(s + p)⊗t₁ᵤ pseudo-Jahn–Teller model with a state-dependent frequency: seventh level of a sector

A level |s⟩ (σz = −1) and three degenerate levels |i⟩ (σz = +1) are mixed by three degenerate vibrations aᵢ. Their number of quanta, N = Σaᵢ†aᵢ, has no cut-off, and in units of one quantum
H = N + 2.5σz − 0.25σzN + 0.6Σᵢ(|s⟩⟨i| + |i⟩⟨s|)(aᵢ + aᵢ†).
Enclose the seventh-lowest eigenvalue E among the states that H connects to |s⟩ with no quanta.

Bounds are rounded outwards (lower ones down, upper ones up). Gaps come from the printed numbers.

Rotations and reflections leave one state for each N: (Σaᵢ†²)ʲ on the starting state for N = 2j, and Σaᵢ†|i⟩⟨s| on that for N = 2j+1. Raising an |s⟩ state gives Σaᵢaᵢ† = N + 3 as the squared norm, and lowering it gives N. In this chain d(n) = ⟨n|H|n⟩ and β(n) = ⟨n−1|H|n⟩², counting sites from 0.
d(2j) = 2j − 2.5 + 0.25(2j) = 2.5j − 2.5, β(2j) = 0.36(2j).
d(2j+1) = (2j+1) + 2.5 − 0.25(2j+1) = 1.5j + 3.25, β(2j+1) = 0.36(2j+3).
Thus d = −2.5, 3.25, 0, 4.75, 2.5, 6.25, 5, 7.75, … and β = 0, 1.08, 0.72, 1.8, 1.44, 2.52, 2.16, 3.24, ….

For any weight q > 0, a link can lower the energy by at most qψ(n)² + (β/q)ψ(n−1)², by a completed square. So H ≥ diag R, with R(n) = d(n) − q(n) − β(n+1)/q(n+1) and q(0) = 0. For the tail, q(2j) = 0.25(2j) and q(2j+1) = 0.2(2j+3) give
R(2j) = 2.5j − 2.5 − 0.25(2j) − 1.8 = 2j − 4.3,
R(2j+1) = 1.5j + 3.25 − 0.2(2j+3) − 1.44 = 1.1j + 1.21.
Beyond site 13, R(n) ≥ R(15) = 8.91 ≥ x = 5.575, so there the pivots of H − x, eliminated inwards by p(n) = d(n) − x − β(n+1)/p(n+1), are at least q(n). From q(14) = 3.5, rounding down:
p(13): 6.675 − 5.04/3.5 → 5.235
p(12): 6.925 − 5.4/5.235 → 5.893
p(11): 5.175 − 4.32/5.893 → 4.441
p(10): 4.425 − 4.68/4.441 → 3.371
p(9): 3.675 − 3.6/3.371 → 2.607
p(8): 1.925 − 3.96/2.607 → 0.406
p(7): 2.175 − 2.88/0.406 → −4.919
p(6): −0.575 + 3.24/4.919 → 0.083
p(5): 0.675 − 2.16/0.083 → −25.35
p(4): −3.075 + 2.52/25.35 → −2.976
p(3): −0.825 + 1.44/2.976 → −0.342
p(2): −5.575 + 1.8/0.342 → −0.312
p(1): −2.325 + 0.72/0.312 → −0.018
p(0): −8.075 + 1.08/0.018 → 51.925
With six negative pivots, Sylvester's law of inertia allows at most six levels below x, so E ≥ 5.575.

Cutting the chain after site 13 can only raise each level (Ritz). At x = 5.577, rounding up:
p(13): 6.673 → 6.673
p(12): 6.923 − 5.4/6.673 → 6.114
p(11): 5.173 − 4.32/6.114 → 4.467
p(10): 4.423 − 4.68/4.467 → 3.376
p(9): 3.673 − 3.6/3.376 → 2.607
p(8): 1.923 − 3.96/2.607 → 0.405
p(7): 2.173 − 2.88/0.405 → −4.938
p(6): −0.577 + 3.24/4.938 → 0.08
p(5): 0.673 − 2.16/0.08 → −26.327
p(4): −3.077 + 2.52/26.327 → −2.981
p(3): −0.827 + 1.44/2.981 → −0.343
p(2): −5.577 + 1.8/0.343 → −0.329
p(1): −2.327 + 0.72/0.329 → −0.138
p(0): −8.077 + 1.08/0.138 → −0.25
Seven are negative, so E < 5.577.

Likewise, with more digits and enough sites to converge, for levels 1 to 8:
level | uncoupled | lower | upper
1 | −2.5 | −2.6913 | −2.6912
2 | 0 | −0.5446 | −0.5445
3 | 2.5 | 1.5231 | 1.5232
4 | 3.25 | 3.4825 | 3.4826
5 | 4.75 | 3.6111 | 3.6112
6 | 5 | 5.2844 | 5.2845
7 | 6.25 | 5.5761 | 5.5762
8 | 7.5 | 7.0389 | 7.0390
Levels 4 and 5 stay at least 0.128 apart.

Levels 6 to 8 have the mean spacing D ≈ 0.877. Each row is a separate certificate, whose pivots keep more digits than the worked ones.
last site kept | lower (pivots) | upper (chain cut there) | gap/D | time
6 | 3.70 (tail) | 7.63 | 4.5 | 3 ms
7 | 3.70 (tail) | 7.17 | 4.0 | 3 ms
9 | 5.53 | 5.72 | 0.22 | 4 ms
11 | 5.568 | 5.582 | 0.016 | 3 ms
14 | 5.576109 | 5.576129 | 2.3e-5 | 4 ms
16 | 5.576121126 | 5.576121218 | 1.0e-7 | 4 ms
(tail): set by the least R further out.

The uncertified eigenvector's largest weights are 43% on site 3, 20% on site 8 and 12% on site 9, with ⟨N⟩ ≈ 5.39 and ⟨σz⟩ ≈ 0.151.